Ground-state bootstrap of coupled anharmonic modes

On the whole of ℝ³, with ħ = 1, H = 0.5p_x² + 0.25p_y² + 0.5p_z² + V and
  V = x⁴ − 2y² + y⁴ + 2z² + 0.5z⁴ + 0.25x²yz − 2xy + xy²z − 0.25xyz.
Bound the ground energy E₀ on both sides.

Bounds, including derived ones, are rounded outwards (lower ones down, upper ones up). Widths, growth factors and percentages come from the printed numbers.

The partial derivatives of V are
  V_x = 4x³ + 0.5xyz + y²z − 0.25yz − 2y
  V_y = 0.25x²z + 2xyz + 4y³ − 0.25xz − 2x − 4y
  V_z = 0.25x²y + xy² + 2z³ − 0.25xy + 4z
Stationarity, ⟨[H, O]⟩ = 0, gives
  O = xp_x: ⟨p_x²⟩ = 4⟨x⁴⟩ + 0.5⟨x²yz⟩ + ⟨xy²z⟩ − 0.25⟨xyz⟩ − 2⟨xy⟩
  O = yp_y: ⟨p_y²⟩ = 0.5⟨x²yz⟩ + 4⟨xy²z⟩ + 8⟨y⁴⟩ − 0.5⟨xyz⟩ − 4⟨xy⟩ − 8⟨y²⟩
  O = zp_z: ⟨p_z²⟩ = 0.25⟨x²yz⟩ + ⟨xy²z⟩ + 2⟨z⁴⟩ − 0.25⟨xyz⟩ + 4⟨z²⟩
  O = p_x: 4⟨x³⟩ + 0.5⟨xyz⟩ + ⟨y²z⟩ − 0.25⟨yz⟩ − 2⟨y⟩ = 0
  O = p_y: 0.25⟨x²z⟩ + 2⟨xyz⟩ + 4⟨y³⟩ − 0.25⟨xz⟩ − 2⟨x⟩ − 4⟨y⟩ = 0
So E₀ = ⟨ε⟩, with ε = 3x⁴ + 0.75x²yz + 3xy²z + 3y⁴ + 1.5z⁴ − 0.625xyz − 4xy − 4y² + 4z².

Every state has ⟨O†O⟩ ≥ 0, and the ground state also has ⟨O†[H, O]⟩ ≥ 0, as O cannot lower its energy. For O = ∂_x + W, with a polynomial W, these are ⟨P⟩ ≥ 0 and ⟨N⟩ ≥ 0, where
  P = xV_x + W² − W_x, N = ½V_xx − 2WV_x + 0.5W_x² + 0.25W_y² + 0.5W_z², and likewise in the other variables, with their own ⟨p²⟩ from above as the first term of P.

From below:
  O = ∂_x + 1.6x − 0.9y + 0.4z + 0.1xz − 0.1yz + 0.1z²: P₁ = 4x⁴ + 0.5x²yz + 0.01x²z² + xy²z − 0.02xyz² + 0.02xz³ + 0.01y²z² − 0.02yz³ + 0.01z⁴ + 0.32x²z − 0.75xyz + 0.4xz² + 0.18y²z − 0.26yz² + 0.08z³ + 2.56x² − 4.88xy + 1.28xz + 0.81y² − 0.72yz + 0.16z² − 0.1z − 1.6
  O = ∂_y − 0.9x + y + 0.2z + 0.1x² − 0.1xz − 0.1y² + 0.1yz + 0.2z²: P₂ = 0.01x⁴ − 0.02x³z − 0.02x²y² + 0.52x²yz + 0.05x²z² + 4.02xy²z − 0.02xyz² − 0.04xz³ + 8.01y⁴ − 0.02y³z − 0.03y²z² + 0.04yz³ + 0.04z⁴ − 0.18x³ + 0.2x²y + 0.22x²z + 0.18xy² − 0.88xyz − 0.4xz² − 0.2y³ + 0.16y²z + 0.44yz² + 0.08z³ + 0.81x² − 5.8xy − 0.36xz − 7y² + 0.4yz + 0.04z² + 0.2y − 0.1z − 1
  O = ∂_z + 0.1 + 0.4x + 0.2y + 2z − 0.1x²: P₃ = 0.01x⁴ + 0.25x²yz + xy²z + 2z⁴ − 0.08x³ − 0.04x²y − 0.4x²z − 0.25xyz + 0.14x² + 0.16xy + 1.6xz + 0.04y² + 0.8yz + 8z² + 0.08x + 0.04y + 0.4z − 1.99
  ε − 0.5P₁ − 0.25P₂ − 0.5P₃ = 0.9925x⁴ + 0.005x³z + 0.005x²y² + 0.245x²yz − 0.0175x²z² + 0.995xy²z + 0.015xyz² + 0.9975y⁴ + 0.005y³z + 0.0025y²z² + 0.485z⁴ + 0.085x³ − 0.03x²y − 0.015x²z − 0.045xy² + 0.095xyz − 0.1xz² + 0.05y³ − 0.13y²z + 0.02yz² − 0.06z³ − 1.5525x² − 0.19xy − 1.35xz − 2.675y² − 0.14yz − 0.09z² − 0.04x − 0.07y − 0.125z + 2.045
This is −0.9 plus a sum of squares, whose exact Gram matrix has size 9.
Hence E₀ ≥ −0.9.

From above:
  O = ∂_x + 2.8x − 0.3y − 0.1z: N₄ = −22.4x⁴ + 2.4x³y + 0.8x³z − 2.8x²yz − 5.3xy²z + 0.1xyz² + 0.6y³z + 0.2y²z² + 1.4xyz − 0.15y²z − 0.05yz² + 6x² + 11.2xy − 1.2y² − 0.15yz + 3.9475
  O = ∂_y − 0.3x + 2.3y − 0.1z: N₅ = 0.15x³z + 0.05x²yz + 0.05x²z² + 2.4xy³ − 9.2xy²z + 0.4xyz² − 18.4y⁴ + 0.8y³z − 0.15x²z + 1.15xyz − 0.05xz² − 1.2x² + 6.8xy + 0.6xz + 24.4y² − 0.8yz − 0.6275
  O = ∂_z − 0.1x − 0.1y + 2.5z: N₆ = 0.05x³y + 0.25x²y² − 1.25x²yz + 0.2xy³ − 5xy²z + 0.4xz³ + 0.4yz³ − 10z⁴ − 0.05x²y − 0.05xy² + 1.25xyz + 0.8xz + 0.8yz − 17z² + 5.1325
  −ε − 0.192N₄ − 0.182N₅ − 0.223N₆ + 0.008V_x − 0.017V_y − 0.017V_z = 1.3008x⁴ − 0.47195x³y − 0.1809x³z − 0.05575x²y² + 0.05725x²yz − 0.0091x²z² − 0.4814xy³ + 0.807xy²z − 0.092xyz² − 0.0892xz³ + 0.3488y⁴ − 0.2608y³z − 0.0384y²z² − 0.0892yz³ + 0.73z⁴ + 0.032x³ + 0.0069x²y + 0.02305x²z − 0.00585xy² − 0.16185xyz + 0.0091xz² − 0.068y³ + 0.0368y²z + 0.0096yz² − 0.034z³ − 0.9336x² + 0.61625xy − 0.28335xz − 0.2104y² − 0.006yz − 0.209z² + 0.034x + 0.052y − 0.068z − 1.7882625
This is −2.2 plus a sum of squares, whose exact Gram matrix has size 10.
Hence E₀ ≤ 2.2.

Give weight 1 to x, y and z and weight 2 to each momentum. Both conditions, for all O up to a total weight, and stationarity, for products of two such O, form a semidefinite program in the moments. Its least and greatest ⟨H⟩ bound E₀, and its duals are checked exactly. The width between the bounds is relative to the zero-point energy, E₀ − min V ≈ 3.72.

constraints | free moments | lower | upper | width | seconds
⟨V⟩ with position moments only | 34 | −2.7635 | none | — | 0.02
weight 2, without ⟨O†[H, O]⟩ ≥ 0 | 28 | −0.61 | none | — | 0.05
weight 2 (13 operators) | 46 | −0.61 | 1.99 | 0.70 | 0.08
weight 3 (32 operators) | 134 | 0.84 | 1.45 | 0.16 | 1
weight 4 (71 operators) | 263 | 0.9468 | 1.10 | 0.041 | 20

Trial states give E₀ ≤ 1.09 (Hartree product) and E₀ ≤ 0.9533 (34 oscillator states a variable).

With constraints left out at weight 3, each bound's distance from the opposite end of the best interval, [0.9468, 0.9533], grows by the factor in brackets:

restriction | lower | upper
momenta appear in no product | 0.68 (×2.4) | 1.85 (×1.8)
no O above weight 2 mixes variables | 0.62 (×2.9) | 1.50 (×1.1)
⟨O†O⟩ only without momenta | −1.25 (×19) | 1.84 (×1.8)
⟨O†[H, O]⟩ ≥ 0 only to weight 2, stationarity kept | −0.61 (×14) | 1.99 (×2.1)
no O of weight 3 acts on x | 0.30 (×5.8) | 1.77 (×1.6)

The same constraints bound other means. The further columns are uncertified.

mean of | certified at weight 3 | a loose optimum at weight 2, without ⟨O†[H, O]⟩ ≥ 0 | Hartree product state
x | [−0.7, 0.6] | −0.024 | −0.61
y | [−1.1, 1.0] | −0.020 | −1.00
z | [−0.13, 0.22] | 0.055 | 0.19
x² | [0.34, 0.65] | 0.95 | 0.58
y² | [0.48, 1.24] | 1.54 | 1.13
z² | [0.226, 0.280] | 0.37 | 0.25
xy | [0.19, 0.72] | 0.99 | 0.61
yz | [−0.26, −0.05] | −0.40 | −0.19
xz | [−0.19, −0.04] | −0.32 | −0.11

The covariance of x and y is in [−0.6, 1.5], which leaves its sign open. The variance of z is at least 0.177, so the dipole sum rule makes its polarizability at least 4 × 0.177² ≥ 0.125. A Gaussian with variances 0.19, 0.11 and 0.21, centred at (−0.62, −1, 0.19), gives E₀ ≤ 1.147, above the best upper bound by 5.2% of the zero-point energy.